Sharing out the kinetic energy in HeH₈⁹⁺ as a piece of the square lattice

Nuclei 1–9, of charges 1, 1, 1, 1, 2, 1, 1, 1, 1, are fixed in the xy plane at (0,0), (1,0), (1,2), (2,0), (2,1), (2,2), (3,0), (3,2) and (4,2), in units of 0.6. An electron in ℝ³, at distances r₁, …, r₉ from them, has H = −½Δ − 1/r₁ − 1/r₂ − 1/r₃ − 1/r₄ − 2/r₅ − 1/r₆ − 1/r₇ − 1/r₈ − 1/r₉ in atomic units. How well do fragments of fewer than 9 nuclei bound its ground energy E from below?

Bounds are rounded outwards (lower ones down, upper ones up). Gaps, and the percentages of them closed, come from the printed bounds.

The point group C₂h makes the sites within {1,9}, {2,8}, {3,7} and {4,6} equivalent. The distances are
site | to 1,9 | to 2,8 | to 3,7 | to 4,6 | to 5
1 | 2.68 | 0.6, 2.16 | 1.34, 1.8 | 1.2, 1.70 | 1.34
2 | 0.6, 2.16 | 1.70 | 1.2 (×2) | 0.6, 1.34 | 0.849
3 | 1.34, 1.8 | 1.2 (×2) | 1.70 | 0.6, 1.34 | 0.849
4 | 1.2, 1.70 | 0.6, 1.34 | 0.6, 1.34 | 1.2 | 0.6
5 | 1.34 (×2) | 0.849 (×2) | 0.849 (×2) | 0.6 (×2) | –

If H is an average of Hamiltonians with charges on fewer sites, E is at least the average of their ground energies, since H's ground state is a trial state for each of these fragments. If each fragment's weight is shared among its images under C₂h, it's enough to match the total charges 2 on {1,9}, 2 on {2,8}, 2 on {3,7}, 2 on {4,6} and 2 on {5}. Single atoms do best with charge 10 each and the weights 1/5, 1/5, 1/5, 1/5 and 1/5, which gives E ≥ −50. For more sites, a search with linear programs picks weights, and charges in steps of 0.5. Beyond pairs it skips some sets of sites, favouring the most spread out. Pairs are certified in spheroidal coordinates, larger fragments by Birman–Schwinger.

With nearest-neighbour pairs:
−½Δ − 6/r₁ − 6/r₂ (sites 0.6 apart) ≥ −30.08, weight 1/3
−½Δ − 6/r₃ − 3/r₆ (sites 0.6 apart) ≥ −23.16, weight 1/3
−½Δ − 3/r₄ − 6/r₅ (sites 0.6 apart) ≥ −23.16, weight 1/3
The charges add up: (1/3)(6) = 2 on {1,9}; (1/3)(6) = 2 on {2,8}; (1/3)(6) = 2 on {3,7}; (1/3)(3) + (1/3)(3) = 2 on {4,6}; (1/3)(6) = 2 on {5}. So E ≥ −(1/3)(30.08) − (1/3)(23.16) − (1/3)(23.16) ≥ −25.47.

With all pairs:
−½Δ − 5/r₁ − 5/r₅ (sites 1.34 apart) ≥ −16.41, weight 2/5
−½Δ − 5/r₂ − 5/r₈ (sites 1.70 apart) ≥ −15.50, weight 1/5
−½Δ − 5/r₃ − 5/r₇ (sites 1.70 apart) ≥ −15.50, weight 1/5
−½Δ − 5/r₄ − 5/r₆ (sites 1.2 apart) ≥ −16.97, weight 1/5
The charges add up: (2/5)(5) = 2 on {1,9}; (1/5)(10) = 2 on {2,8}; (1/5)(10) = 2 on {3,7}; (1/5)(10) = 2 on {4,6}; (2/5)(5) = 2 on {5}. So E ≥ −(2/5)(16.41) − (1/5)(15.50) − (1/5)(15.50) − (1/5)(16.97) ≥ −16.16.

With triples:
−½Δ − 3.5/r₁ − 3/r₄ − 3.5/r₆ (sites 1.2, 1.70, 1.2 apart) ≥ −11.38, weight 4/15
−½Δ − 3/r₁ − 3/r₅ − 3/r₉ (sites 1.34, 2.68, 1.34 apart) ≥ −9.13, weight 1/15
−½Δ − 3.5/r₁ − 3.5/r₅ − 3.5/r₉ ≥ −11.47, weight 2/35
−½Δ − 3.5/r₁ − 3.5/r₆ − 3.5/r₇ (sites 1.70, 1.8, 1.34 apart) ≥ −11.25, weight 8/105
−½Δ − 3.5/r₂ − 3/r₅ − 3.5/r₈ (sites 0.849, 1.70, 0.849 apart) ≥ −13.35, weight 2/7
−½Δ − 3.5/r₃ − 3/r₅ − 3.5/r₇ (sites 0.849, 1.70, 0.849 apart) ≥ −13.35, weight 26/105
The charges add up: (4/15)(3.5) + (1/15)(6) + (2/35)(7) + (8/105)(3.5) = 2 on {1,9}; (2/7)(7) = 2 on {2,8}; (8/105)(3.5) + (26/105)(7) = 2 on {3,7}; (4/15)(6.5) + (8/105)(3.5) = 2 on {4,6}; (1/15)(3) + (2/35)(3.5) + (2/7)(3) + (26/105)(3) = 2 on {5}. So E ≥ −(4/15)(11.38) − (1/15)(9.13) − (2/35)(11.47) − (8/105)(11.25) − (2/7)(13.35) − (26/105)(13.35) ≥ −12.28.

With quadruples:
−½Δ − 1/r₁ − 3/r₄ − 3.5/r₆ − 1.5/r₇ (sites 1.2, 1.70, 1.8, 1.2, 0.6, 1.34 apart) ≥ −11.13, weight 5/96
−½Δ − 1.5/r₁ − 3/r₄ − 2.5/r₆ − 1.5/r₈ (sites 1.2, 1.70, 2.16, 1.2, 1.34, 0.6 apart) ≥ −9.53, weight 1/6
−½Δ − 2/r₁ − 3.5/r₄ − 3/r₆ − 2/r₈ ≥ −12.51, weight 11/96
−½Δ − 3/r₁ − 3/r₅ − 2/r₇ − 2.5/r₈ (sites 1.34, 1.8, 2.16, 0.849, 0.849, 1.2 apart) ≥ −12.25, weight 47/96
−½Δ − 3.5/r₂ − 3/r₅ − 3.5/r₈ (sites 0.849, 1.70, 0.849 apart) ≥ −13.35, weight 19/448
−½Δ − 3.5/r₃ − 3/r₅ − 3.5/r₇ (sites 0.849, 1.70, 0.849 apart) ≥ −13.35, weight 181/1344
The charges add up: (5/96)(1) + (1/6)(1.5) + (11/96)(2) + (47/96)(3) = 2 on {1,9}; (1/6)(1.5) + (11/96)(2) + (47/96)(2.5) + (19/448)(7) = 2 on {2,8}; (5/96)(1.5) + (47/96)(2) + (181/1344)(7) = 2 on {3,7}; (5/96)(6.5) + (1/6)(5.5) + (11/96)(6.5) = 2 on {4,6}; (47/96)(3) + (19/448)(3) + (181/1344)(3) = 2 on {5}. So E ≥ −(5/96)(11.13) − (1/6)(9.53) − (11/96)(12.51) − (47/96)(12.25) − (19/448)(13.35) − (181/1344)(13.35) ≥ −11.97.

All 9 nuclei together, with 11 Sturmian shells each, give −11.062 ≤ E ≤ −11.045 in 3.0 s. Gaps are measured from −11.045.
fragments | site sets tried | lower | gap/(−E) | previous gap closed | added time
atoms | 5 | −50 | 353% | – | –
nearest-neighbour pairs | 4 | −25.47 | 131% | 63% | 0.6 s
all pairs | 19 | −16.16 | 46% | 65% | 0.7 s
triples | 18 | −12.28 | 11% | 76% | 10 s
quadruples | 13 | −11.97 | 8.4% | 25% | 24 s

By weight, the chosen pairs are 1.46 apart, against 1.24 over all 36 pairs. Searching again without one pair and its equivalents takes −16.16 to −17.06 for {1,5}, −16.23 for {2,8}, −16.23 for {3,7} and −16.23 for {4,6}. The pair bound lets each fragment choose its own state, with these uncertified moments:
state | ⟨−½Δ⟩ | ⟨1/r⟩ at 1,9 | ⟨1/r⟩ at 2,8 | ⟨1/r⟩ at 3,7 | ⟨1/r⟩ at 4,6 | ⟨1/r⟩ at 5
{1,5}, charges 5, 5 | 11.8 | 2.82 | – | – | – | 2.82
{2,8}, charges 5, 5 | 12.3 | – | 2.77 | – | – | –
{3,7}, charges 5, 5 | 12.3 | – | – | 2.77 | – | –
{4,6}, charges 5, 5 | 11.5 | – | – | – | 2.84 | –
all 9 | 3.3 | 0.756 | 1.20 | 1.17 | 1.59 | 2.47
On average they pay 11.9 of kinetic energy for 28.1 of attraction, where the real state pays 3.3 for 14.3.

The nuclei repel by at least 44.14, so the −25.47 from nearest-neighbour pairs, unlike the atoms' bound, puts this geometry above −2, the energy of He⁺ and 8 distant bare nuclei.